Two-mode Rabi model: which of two sectors lies lower

A doublet (σz = ±1, σ₊ = σ₋† = |↑⟩⟨↓|) couples to untruncated oscillators a and b. In units of a's quantum,
H = a†a + 0.5b†b + σz + 0.2(ab + a†b†)(σ₊ + σ₋).
E₁ is the lowest energy among the states that H connects to |0,0,↓⟩ (no quanta in a, none in b), and E₂ the same for |0,1,↓⟩. Enclose E₂ − E₁.

Bounds are rounded outwards (lower ones down, upper ones up), and pivots are rounded down. Gaps come from the printed numbers.

First sector. abσ₊ annihilates |0,0,↓⟩, and a†b†σ₊ and a†b†σ₋ alternately generate |0,0,↓⟩, |1,1,↑⟩, |2,2,↓⟩, |3,3,↑⟩, |4,4,↓⟩, …. In this chain d(n) = ⟨n|H|n⟩ and β(n) = ⟨n−1|H|n⟩², counting sites from 0.
|2j,2j,↓⟩: d(2j) = 2j + 0.5(2j) − 1 = 3j − 1, β(2j) = 0.04(2j)².
|2j+1,2j+1,↑⟩: d(2j+1) = (2j+1) + 0.5(2j+1) + 1 = 3j + 2.5, β(2j+1) = 0.04(2j+1)².
Thus d = −1, 2.5, 2, 5.5, 5, 8.5, 8, 11.5, … and β = 0, 0.04, 0.16, 0.36, 0.64, 1, 1.44, 1.96, ….

Second sector. abσ₊ annihilates |0,1,↓⟩, and a†b†σ₊ and a†b†σ₋ alternately generate |0,1,↓⟩, |1,2,↑⟩, |2,3,↓⟩, |3,4,↑⟩, |4,5,↓⟩, ….
|2j,2j+1,↓⟩: d(2j) = 2j + 0.5(2j+1) − 1 = 3j − 0.5, β(2j) = 0.04(2j+1)(2j).
|2j+1,2j+2,↑⟩: d(2j+1) = (2j+1) + 0.5(2j+2) + 1 = 3j + 3, β(2j+1) = 0.04(2j+2)(2j+1).
Thus d = −0.5, 3, 2.5, 6, 5.5, 9, 8.5, 12, … and β = 0, 0.08, 0.24, 0.48, 0.8, 1.2, 1.68, 2.24, ….

In the first sector, ψ = (20, −1) has Σψ² = 401 and Σdψ² = −400 + 2.5 = −397.5, and the links subtract 2(20√0.04) ≥ 8, so ⟨H⟩ ≤ (−397.5 − 8)/401 ≤ −1.011. For any weight q > 0, a link can lower the energy by at most qψ(n)² + (β/q)ψ(n−1)², by a completed square. So H ≥ diag R, with R(n) = d(n) − q(n) − β(n+1)/q(n+1) and q(0) = 0. In the second sector, q(2j) = 0.8(2j+1) and q(2j+1) = 0.8(2j+2) give, for n ≥ 1,
R(2j) = 3j − 0.5 − 0.8(2j+1) − 0.05(2j+1) = 1.3j − 1.35,
R(2j+1) = 3j + 3 − 0.8(2j+2) − 0.05(2j+2) = 1.3j + 1.3.
Beyond site 3, R(n) ≥ R(4) = 1.25 ≥ x = −0.525, so there the pivots of H − x, eliminated inwards by p(n) = d(n) − x − β(n+1)/p(n+1), are at least q(n). From q(4) = 4, rounding down:
p(3): 6.525 − 0.8/4 → 6.325
p(2): 3.025 − 0.48/6.325 → 2.949
p(1): 3.525 − 0.24/2.949 → 3.443
p(0): 0.025 − 0.08/3.443 → 0.001
All are positive, so E₂ ≥ −0.525 > −1.011 ≥ E₁.

Conversely, for E₂, ψ = (50, −4, 1) has Σψ² = 2517 and Σdψ² = −1250 + 48 + 2.5 = −1199.5, and the links subtract 2(200√0.08 + 4√0.24) ≥ 117, so ⟨H⟩ ≤ (−1199.5 − 117)/2517 ≤ −0.523. For E₁, q(2j) = 1.25(2j) and q(2j+1) = 1.25(2j+1) give
R(2j) = 3j − 1 − 1.25(2j) − 0.032(2j+1) = 0.436j − 1.032,
R(2j+1) = 3j + 2.5 − 1.25(2j+1) − 0.032(2j+2) = 0.436j + 1.186.
Beyond site 3, R(n) ≥ R(4) = −0.16 ≥ x = −1.013, and from q(4) = 5:
p(3): 6.513 − 0.64/5 → 6.385
p(2): 3.013 − 0.36/6.385 → 2.956
p(1): 3.513 − 0.16/2.956 → 3.458
p(0): 0.013 − 0.04/3.458 → 0.001
Hence 0.486 ≤ E₂ − E₁ ≤ −0.523 + 1.013 = 0.49.

With more digits, and the two gaps' sum relative to the splitting of about 0.488:
last site kept | E₁ | E₂ | both gaps/splitting | decided | time
1 | [−1.01161, −1.01139] | [−0.52337, −0.52270] | 0.0018 | yes | 6 ms
2 | [−1.0115718, −1.0115659] | [−0.523258, −0.523229] | 7.2e-5 | yes | 7 ms
3 | [−1.011569298, −1.011569229] | [−0.52324356, −0.52324312] | 1.0e-6 | yes | 7 ms
So 0.48832566 ≤ E₂ − E₁ ≤ 0.48832618 from the last row, against 0.5 without the coupling. The last row's upper states have ⟨a†a⟩ ≈ 0.00346, ⟨b†b⟩ ≈ 0.00346 and ⟨σz⟩ ≈ −0.993, against ⟨a†a⟩ ≈ 0.00708, ⟨b†b⟩ ≈ 1.01 and ⟨σz⟩ ≈ −0.987 (uncertified).

With the couplings scaled by λ:
λ | E₂ − E₁
0.25 | [0.499, 0.500]
0.5 | [0.497, 0.498]
0.75 | [0.493, 0.494]
1 | [0.488, 0.489]
1.25 | [0.481, 0.482]
1.5 | [0.472, 0.473]
2 | [0.449, 0.450]